Raising a 2-RDM bound without knowing the answer: 8 electrons in 6 orbitals of the singlet O[Si]O with its O3–H5 bond stretched to 1.50 Å

The singlet H₂O₂Si (SMILES O[Si]O, with its heavy atoms numbered from the left), with its O3–H5 bond stretched from 0.96 to 1.50 Å. We keep 8 electrons in 6 atom-centred combinations of RHF/def2-SVP orbitals, and freeze the other 24. They are 1 = sp(O3), 2 = p(O3→H5), 3 = s(H5), 4 = pz(O3), 5 = sp(Si), 6 = pz(Si).

H = Σ h_pq E_pq + ½ Σ (pq|rs)(E_pq E_rs − δ_qr E_ps), where E_pq = a_p†a_q + b_p†b_q, and a and b annihilate up and down electrons. Our bounds are for this finite model, defined by these rounded integrals, with h_pq = h_qp, (pq|rs) = (qp|rs) = (rs|pq) and all others zero. Repulsion integrals under 2 were replaced by their mean field. All energies are in millihartree.
h11 = −4361, h22 = −4269, h33 = −2409, h44 = −4120, h55 = −2237, h66 = −2053, h12 = −115, h13 = −73, h15 = −44, h23 = −49, h25 = 43, h35 = 39, h46 = −74
(11|11) = 867, (11|22) = 718, (11|33) = 318, (11|44) = 703, (11|55) = 233, (11|66) = 249, (22|22) = 834, (22|33) = 374, (22|44) = 715, (22|55) = 245, (22|66) = 264, (33|33) = 693, (33|44) = 322, (33|55) = 157, (33|66) = 177, (44|44) = 769, (44|55) = 246, (44|66) = 273, (55|55) = 449, (55|66) = 364, (66|66) = 376
(12|12) = 78, (13|13) = 3, (14|14) = 77, (16|16) = 2, (23|23) = 10, (24|24) = 44, (25|25) = 3, (26|26) = 2, (34|34) = 2, (35|35) = 2, (46|46) = 5, (56|56) = 72
(11|12) = 16, (11|13) = 8, (11|15) = 11, (11|23) = −32, (11|25) = 8, (11|35) = −11, (11|46) = −10, (22|12) = 39, (22|13) = 4, (22|15) = 10, (22|23) = −31, (22|25) = 9, (22|35) = −13, (22|46) = −8, (33|12) = 36, (33|13) = −12, (33|15) = 4, (33|25) = 4, (33|35) = −21, (33|46) = 2, (44|12) = 12, (44|13) = 6, (44|15) = 7, (44|23) = −29, (44|25) = 5, (44|35) = −11, (44|46) = −6, (55|12) = −16, (55|13) = 3, (55|15) = −6, (55|25) = −3, (55|35) = 4, (55|46) = −4, (66|12) = −12, (66|13) = 3, (66|15) = −7, (66|25) = −4
(12|13) = −7, (12|15) = 4, (12|23) = 2, (12|25) = 6, (12|46) = −4, (14|16) = −5, (14|24) = 13, (14|26) = −4, (14|56) = 6, (16|24) = −2, (16|56) = −6, (23|46) = 2, (24|26) = −2, (24|34) = −2, (24|56) = −2, (25|46) = −2, (26|56) = −2, (45|56) = −3

We want a good lower bound on the energy E of the lowest singlet, and will compare with a trial state only at the end. The variational 2-RDM (two-electron reduced density matrix) lower bound, or bootstrap, is a semidefinite program. Its unknowns are the one- and two-body moments (expectation values), and it minimizes ⟨H⟩ under conditions that the true state meets. The moments that it finds, the minimizer, need not be those of any state. They can be taken real, and averaged over spin rotations and the changes of orbitals' signs that leave H unchanged. We start with the sum rules ⟨N⟩ = 8, ⟨E_pq N⟩ = 8⟨E_pq⟩ and ⟨S²⟩ = 0, and with ⟨O†O⟩ ≥ 0 for every O that removes two electrons (the P condition), adds two (Q) or moves one (G). At each step we try further conditions, going on to larger ones, up to a limit, if none gains much. We shortlist them by their results, and from that list keep the cheapest that gains at least nine tenths as much as the best.

For orbital 1, say, α1 = a1†a1, β1 = b1†b1, α1′ = 1 − α1, n1 = E11, m1 = 2 − n1, q1 = n1 − 1, S1 is its spin, and z1, s1 and d1 project on zero, single and double occupation. Numbers are computed in floating point unless they are called proved. Proved bounds are rounded outwards. Unproved energies and gains can be off by 1 in their last digit, as we round them so that they add up. Working uses the printed numbers, an expectation value given without working uses the unrounded moments, and a 0 may be a small number rounded.

Step 1. P, Q and G give −16577.456. We show a few of the moments, rounded, in units of 10⁻⁴.
moment | meaning | minimizer
q2 | excess electrons in p(O3→H5) | 2563
n6 | electrons in pz(Si) | 2028
q3 | excess electrons in s(H5) | −1808
q2q3 | excess electrons in p(O3→H5) times excess electrons in s(H5) | −2972
m4n6 | holes in pz(O3) times electrons in pz(Si) | 1867
q2n6 | excess electrons in p(O3→H5) times electrons in pz(Si) | 886
S2·S3 | spin correlation of p(O3→H5) and s(H5) | −4694
S4·S6 | spin correlation of pz(O3) and pz(Si) | −1302
S3·S5 | spin correlation of s(H5) and sp(Si) | −432
E32 | an electron from p(O3→H5) to s(H5) | 8301
E23E64 | electrons from s(H5) to p(O3→H5) and from pz(O3) to pz(Si) | 5374
E64 | an electron from pz(O3) to pz(Si) | 5373

Erdahl's T1 condition is ⟨O†O + OO†⟩ ≥ 0 for any sum O of products of three annihilators. The three-body terms cancel. T2 is like T1, but for products of a creator followed by two annihilators. The negative eigenvalues of the whole T1 matrix, over spin orbitals, add up to −692 in those units, with most weight on products of the orbitals 256 (9%), 466 (8%), 356 (8%) and 566 (7%). Those of T2 add up to −4807, led by 3†56 (5%), 2†56 (4%), 4†56 (4%) and 5†46 (4%).

To find the numbered tests, we scan thousands of simple inequalities at the minimizer, and pick a few that it breaks, favouring short ones with a large estimated gain.

(1) This tests the amplitude for moving an electron from p(O3→H5) to s(H5) with the T2 operators u = b5†a3a5 and v = b5†a2a5, writing (u,v) for ⟨u†v + vu†⟩.
(u,u) = ⟨α3α5β5′ + α3′α5′β5⟩ = ⟨½ m5 − z5 + ⅔ S3·S5⟩ = ½(952) − 124 + ⅔(−432) = 64
(v,v) = ⟨α2α5β5′ + α2′α5′β5⟩ = ⟨½ m5 − z5 + ⅔ S2·S5⟩ = ½(952) − 124 + ⅔(−107) ≈ 281
(u,v) = ⟨−a3†a2α5′ + a3†a2β5′⟩ = ⟨⅙ E32m5 − ⅓ E35E52⟩ = ⅙(298) − ⅓(−320) ≈ 156
For O = 2u − v, (O,O) = 4(64) + 281 − 4(156) = −87, which is impossible.

(2) An odd number of electrons in sp(O3), pz(O3), sp(Si) and pz(Si) leaves a net spin. With Y = m1 + m4 + m5 − n6 − 1 and T = S1 − S4 + S5 − S6, Y + 2Tz is odd, so its square is at least 1, and averaging over rotations gives 3Y² + 4T² ≥ 3.
⟨Y²⟩ = ⟨1 − m1 − m4 − m5 + 3 n6 + 2 z1 + 2 z4 + 2 z5 + 2 d6 + 2 m1m4 + 2 m1m5 − 2 m1n6 + 2 m4m5 − 2 m4n6 − 2 m5n6⟩ = 10000 − 29 − 1802 − 952 + 3(2028) + 2(7) + 2(22) + 2(124) + 2(146) + 2(5) + 2(13) − 2(22) + 2(369) − 2(1867) − 2(819) = 9257
⟨T²⟩ = ⟨¾ s1 + ¾ s4 + ¾ s5 + ¾ s6 − 2 S1·S4 + 2 S1·S5 − 2 S1·S6 − 2 S4·S5 + 2 S4·S6 − 2 S5·S6⟩ = ¾(16) + ¾(1757) + ¾(705) + ¾(1737) − 2(0) + 2(−4) − 2(1) − 2(−13) + 2(−1302) − 2(27) ≈ 519
⟨3Y² + 4T² − 3⟩ = 3(9257) + 4(519) − 30000 = −153, which is impossible.

Braces limit O to some orbitals. Three sets in braces give the orbitals for each of O's three factors. Doublet or quartet limits O to that spin. We can ask that a few orbitals have a positive reduced density matrix, with only the electron numbers and spins that the other orbitals can complete. Its higher moments are new unknowns, shared with any other condition on those orbitals.
A condition's cost is its number of Lagrange multipliers: one for an equation or inequality, and r(r + 1)/2 for each spin block with r rows, which makes 2034 for P, Q and G. Its least eigenvalue is that of its matrix at the current minimizer, in the moments' units, with a row for each distinct product of operators. Its gain is the rise in the bound when we add it and solve again. A density matrix has a row for each allowed state. Higher moments are chosen to make the least eigenvalue as large as possible, even where kept conditions share them.
To search for good orbitals for a type of condition, we estimate the gains of many choices, solve with up to three of the most promising, and list the best. Other candidates may just take the orbitals of a numbered test. In all we solve with 14 conditions, and list 6.
condition | cost | least eigenvalue | gain
(2) alone | 1 | – | 0.035
(1) alone | 1 | – | 0.060
T1 on {4,5,6} | 37 | −11 | 0.126
quartet T2 on {2,5}†{1,3,5}{2,3,5} | 78 | −27 | 0.204
density matrix of {2,3,5} | 91 | −4.1 | 0.325
doublet T1 on {4,6}{4,6}{1,2,3,5} | 136 | −24 | 0.624
We keep doublet T1 on {4,6}{4,6}{1,2,3,5}, and the bound rises to −16576.832.

Step 2. From here on we mostly pick moments that have changed a lot, or that a test below depends on.
moment | meaning | last minimizer | minimizer
m4 | holes in pz(O3) | 1802 | 1764
m5n6 | holes in sp(Si) times electrons in pz(Si) | 819 | 802
S4·S5 | spin correlation of pz(O3) and sp(Si) | −13 | −25
S4·S6 | spin correlation of pz(O3) and pz(Si) | −1302 | −1245
E32 | an electron from p(O3→H5) to s(H5) | 8301 | 8311

The negative eigenvalues of T1 add up to −501, led by 466 (11%), 256 (9%), 233 (8%) and 235 (7%). Those of T2 add up to −3471, led by 5†46 (5%), 3†56 (4%), 6†23 (4%) and 2†56 (3%).

(3) This tests the amplitude for moving a pair from sp(Si) to pz(Si) with the T2 operators u = b5†a4a6, v = b2†a4a6 and w = b6†a4a5.
(u,u) = ⟨α4β5′α6 + α4′β5α6′⟩ = ⟨½ m4 − ¼ m4m5 − ¼ m4n6 + ¼ m5n6 + ⅓ S4·S5 + ⅓ S4·S6 + ⅓ S5·S6⟩ = 109
(v,v) = ⟨β2′α4α6 + β2α4′α6′⟩ = ⟨¼ m4 + ¼ n6 + ¼ q2m4 − ¼ q2n6 − ¼ m4n6 + ⅓ S2·S4 + ⅓ S2·S6 + ⅓ S4·S6⟩ = 43
(w,w) = ⟨α4α5β6′ + α4′α5′β6⟩ = ⟨1 − ½ m4 − ½ m5 − ½ n6 + ¼ m4m5 + ¼ m4n6 + ¼ m5n6 + ⅓ S4·S5 + ⅓ S4·S6 + ⅓ S5·S6⟩ = 7989
(u,v) = ⟨b2†b5α4′ − b2†b5α6⟩ = ⟨⅓ E25m4 − ⅓ E25n6 − ⅙ E24E45 − ⅙ E65E26⟩ = 10
(u,w) = ⟨−a6†b6†b5a5⟩ = ⟨−½ E65²⟩ = 974
(v,w) = ⟨−a6†b6†b2a5⟩ = ⟨−½ E62E65⟩ = −36
For O = 8u − 2v − w, (O,O) = 64(109) + 4(43) + 7989 − 32(10) − 16(974) + 4(−36) = −911, which is impossible.

The Brillouin conditions are ⟨[H, E_pq]⟩ = 0, which holds in any eigenstate.
We solve with 13 conditions, and list 9.
condition | cost | least eigenvalue | gain
(3) alone | 1 | – | 0.081
Brillouin conditions | 15 | – | 0.000
density matrix of {2,3,5} | 91 | −3.4 | 0.113
T2 on {2,5,6}†{4}{5,6} | 99 | −13 | 0.086
T1 on {1,2,3,5} | 220 | −16 | 0.135
density matrices of {2,3,4}, {2,3,5} and {4,5,6} | 273 | −3.4 | 0.444
doublet T1 on {3,6}{3,5,6}{2,4,5,6} | 300 | −28 | 0.189
quartet T2 on {2,3,5,6}†{3,5,6}{4,5,6} | 300 | −26 | 0.346
T1 on {3,6}{3,5,6}{2,4,5,6} | 328 | −28 | 0.189
We keep the density matrices of {2,3,4}, {2,3,5} and {4,5,6}, and the bound rises to −16576.388.

Step 3.
moment | meaning | last minimizer | minimizer
m4 | holes in pz(O3) | 1764 | 1730
m5n6 | holes in sp(Si) times electrons in pz(Si) | 802 | 780
S3·S4 | spin correlation of s(H5) and pz(O3) | −107 | −45
S3·S6 | spin correlation of s(H5) and pz(Si) | 86 | 38
E32 | an electron from p(O3→H5) to s(H5) | 8311 | 8322

The negative eigenvalues of T1 add up to −184, led by 466 (15%), 566 (10%), 334 (10%) and 233 (9%). Those of T2 add up to −1384, led by 3†56 (6%), 5†46 (5%), 4†56 (4%) and 6†23 (4%).

(4) This tests the amplitude for moving a pair from sp(Si) to pz(Si) with the T2 operators u = b5†a4a6, v = b2†a4a6, w = b6†a4a5 and x = b4†a1a4.
(u,u) = ⟨α4β5′α6 + α4′β5α6′⟩ = ⟨½ m4 − ¼ m4m5 − ¼ m4n6 + ¼ m5n6 + ⅓ S4·S5 + ⅓ S4·S6 + ⅓ S5·S6⟩ = 118
(v,v) = ⟨β2′α4α6 + β2α4′α6′⟩ = ⟨¼ m4 + ¼ n6 + ¼ q2m4 − ¼ q2n6 − ¼ m4n6 + ⅓ S2·S4 + ⅓ S2·S6 + ⅓ S4·S6⟩ = 50
(w,w) = ⟨α4α5β6′ + α4′α5′β6⟩ = ⟨1 − ½ m4 − ½ m5 − ½ n6 + ¼ m4m5 + ¼ m4n6 + ¼ m5n6 + ⅓ S4·S5 + ⅓ S4·S6 + ⅓ S5·S6⟩ = 7985
(x,x) = ⟨α1α4β4′ + α1′α4′β4⟩ = ⟨½ m4 − z4 + ⅔ S1·S4⟩ = 836
(u,v) = ⟨b2†b5α4′ − b2†b5α6⟩ = ⟨⅓ E25m4 − ⅓ E25n6 − ⅙ E24E45 − ⅙ E65E26⟩ = 12
(u,w) = ⟨−a6†b6†b5a5⟩ = ⟨−½ E65²⟩ = 955
(u,x) = ⟨a6†b4†b5a1⟩ = ⟨⅙ E41E65 + ⅓ E61E45⟩ = −46
(v,w) = ⟨−a6†b6†b2a5⟩ = ⟨−½ E62E65⟩ = −25
(v,x) = ⟨a6†b4†b2a1⟩ = ⟨⅙ E41E62 + ⅓ E61E42⟩ = 11
(w,x) = ⟨a1†b6†b4a5⟩ = ⟨⅙ E14E65 + ⅓ E64E15⟩ = 6
For O = 17u − 5v − 2w + x, (O,O) = 289(118) + 25(50) + 4(7985) + 836 − 170(12) − 68(955) + 34(−46) + 20(−25) − 10(11) − 4(6) = −1050, which is impossible.

We solve with 11 conditions, and list 6.
condition | cost | least eigenvalue | gain
(4) alone | 1 | – | 0.015
T1 on {1,2,3,5} | 220 | −2.3 | 0.015
quartet T2 on {4,5,6}†{2,5,6}{3,4,5,6} | 378 | −9.3 | 0.189
T2 on {2,4,5,6}†{4}{1,5,6} | 378 | −3.3 | 0.017
density matrix of {2,4,5,6} | 507 | −1.1 | 0.693
T1 on {5,6}{2,3,4,5}{2,3,4,6} | 573 | −18 | 0.151
The last addition has cut the gain of T1 on {1,2,3,5} from 0.135 to 0.015. We keep the density matrix of {2,4,5,6}, and the bound rises to −16575.695.

Step 4.
moment | meaning | last minimizer | minimizer
m4m5 | holes in pz(O3) times holes in sp(Si) | 309 | 238
S2·S6 | spin correlation of p(O3→H5) and pz(Si) | −67 | −50
S3·S5 | spin correlation of s(H5) and sp(Si) | −402 | −368
E21 | an electron from sp(O3) to p(O3→H5) | 82 | 87
E32 | an electron from p(O3→H5) to s(H5) | 8322 | 8347

The negative eigenvalues of T1 add up to −50, led by 233 (20%), 566 (15%), 466 (14%) and 236 (8%).

We solve with 11 conditions, and list 5.
condition | cost | least eigenvalue | gain
T1 on {1,2}{3,5}{1,2,3,5} | 146 | −2.4 | 0.021
T1 on {1,2,3,5} | 220 | −2.9 | 0.031
density matrices of {1,2,3}, {1,2,5} and {1,3,5} | 273 | −0.12 | 0.042
density matrix of {1,2,3,4} | 507 | −0.29 | 0.465
doublet T1 on {1,2,4}{1,3,5}{2,3,4,5} | 666 | −4.9 | 0.109
The last addition has raised the gain of T1 on {1,2,3,5} from 0.015 to 0.031. We keep the density matrix of {1,2,3,4}, and the bound rises to −16575.230.

Step 5.
moment | meaning | last minimizer | minimizer
m4 | holes in pz(O3) | 1705 | 1689
S2·S6 | spin correlation of p(O3→H5) and pz(Si) | −50 | −46
S4·S6 | spin correlation of pz(O3) and pz(Si) | −1236 | −1224
E32 | an electron from p(O3→H5) to s(H5) | 8347 | 8358
E35 | an electron from sp(Si) to s(H5) | 2547 | 2561

The negative eigenvalues of T1 add up to −43, led by 233 (23%), 566 (22%), 466 (15%) and 166 (7%). Those of T2 add up to −434, led by 2†56 (5%), 5†23 (4%), 3†56 (3%) and 5†16 (3%).

T2′ extends T2 by letting each of its two squares add its own single annihilators, on any of the same orbitals, to O.
We solve with 23 conditions, and list 12.
condition | cost | least eigenvalue | gain
density matrix of {1,2,5} | 91 | −0.06 | 0.022
T1 on {1,2,3,5} | 220 | −3.4 | 0.025
density matrices of {1,2,5}, {1,2,6}, {1,3,5} and {1,3,6} | 364 | −0.13 | 0.032
density matrix of {3,4,5,6} | 507 | −0.45 | 0.172
T2′ on {1,3,5} | 606 | −0.30 | 0.003
doublet T1 on {1,2,4}{1,3,5}{2,3,4,5} | 666 | −4.0 | 0.053
quartet T2 on {1,2,3,4,5}†{2,5,6}{3,4,5,6} | 1035 | −8.4 | 0.071
doublet T1 on {3,6}{1,2,4,6}{1,2,3,5,6} | 1035 | −3.4 | 0.060
T1 on {1,5,6}{2,3,4,6}{2,3,4,6} | 1110 | −3.7 | 0.075
quartet T2 on {1,2,3,4,5}†{2,4,5,6}{3,4,5,6} | 1275 | −8.7 | 0.075
all of T1 | 2695 | −6.6 | 0.174
T2′ on {1,2,3,5}†{1,2,3,5,6}{1,2,3,5,6} | 6925 | −12 | 0.101
We keep the density matrix of {3,4,5,6}, and the bound rises to −16575.058.

We stop here, as the conditions' gains have become small next to their total so far.

How much is still missing? The bound has risen by 2.398, while the sum of T2's negative eigenvalues, in units of 10⁻⁴, has gone from −4807 to −126. But that sum can't see what T2 itself misses, so a small one doesn't mean a small gap. To know, we need an upper bound.
A configuration lists the number of electrons in each orbital. The upper bound comes from a trial state, here the lowest singlet eigenvector, at −16574.852. Its main configurations, with their weights rounded down, are 211220 53.9%, 220220 19.3%, 211121 8.2%, 220121 5.5%, 202220 4.6%, 221210 2.9%. So the gap was 2.604 and is now 0.206, with 92% of it closed.

These five additions cost 1930. Leaving out each addition in turn would lose 0.000, 0.071, 0.328, 0.444 and 0.172. So doublet T1 on {4,6}{4,6}{1,2,3,5} could now be dropped. For comparison, P, Q and G would leave 0.991 with all of T1 at a cost of 2695, or 0.041 with all of T2′ at a cost of 30201.

For the conditions that we kept, the Lagrange multipliers write H as a constant plus terms with nonnegative expectation values (a sum-of-squares certificate, too long to print). Rounding them and the trial state, checking in exact arithmetic and rounding the result outwards proves −16575.059 ≤ E ≤ −16574.852.
Evaluating the certificate in the trial state shows where the remaining gap is, rounded so as to add up: 0.050 in P, 0.040 in Q, 0.033 in G, 0.009 in the density matrices of {2,3,4}, {2,3,5} and {4,5,6}, 0.035 in the density matrix of {2,4,5,6}, 0.016 in the density matrix of {1,2,3,4} and 0.023 in the density matrix of {3,4,5,6}. The other condition has under 0.001.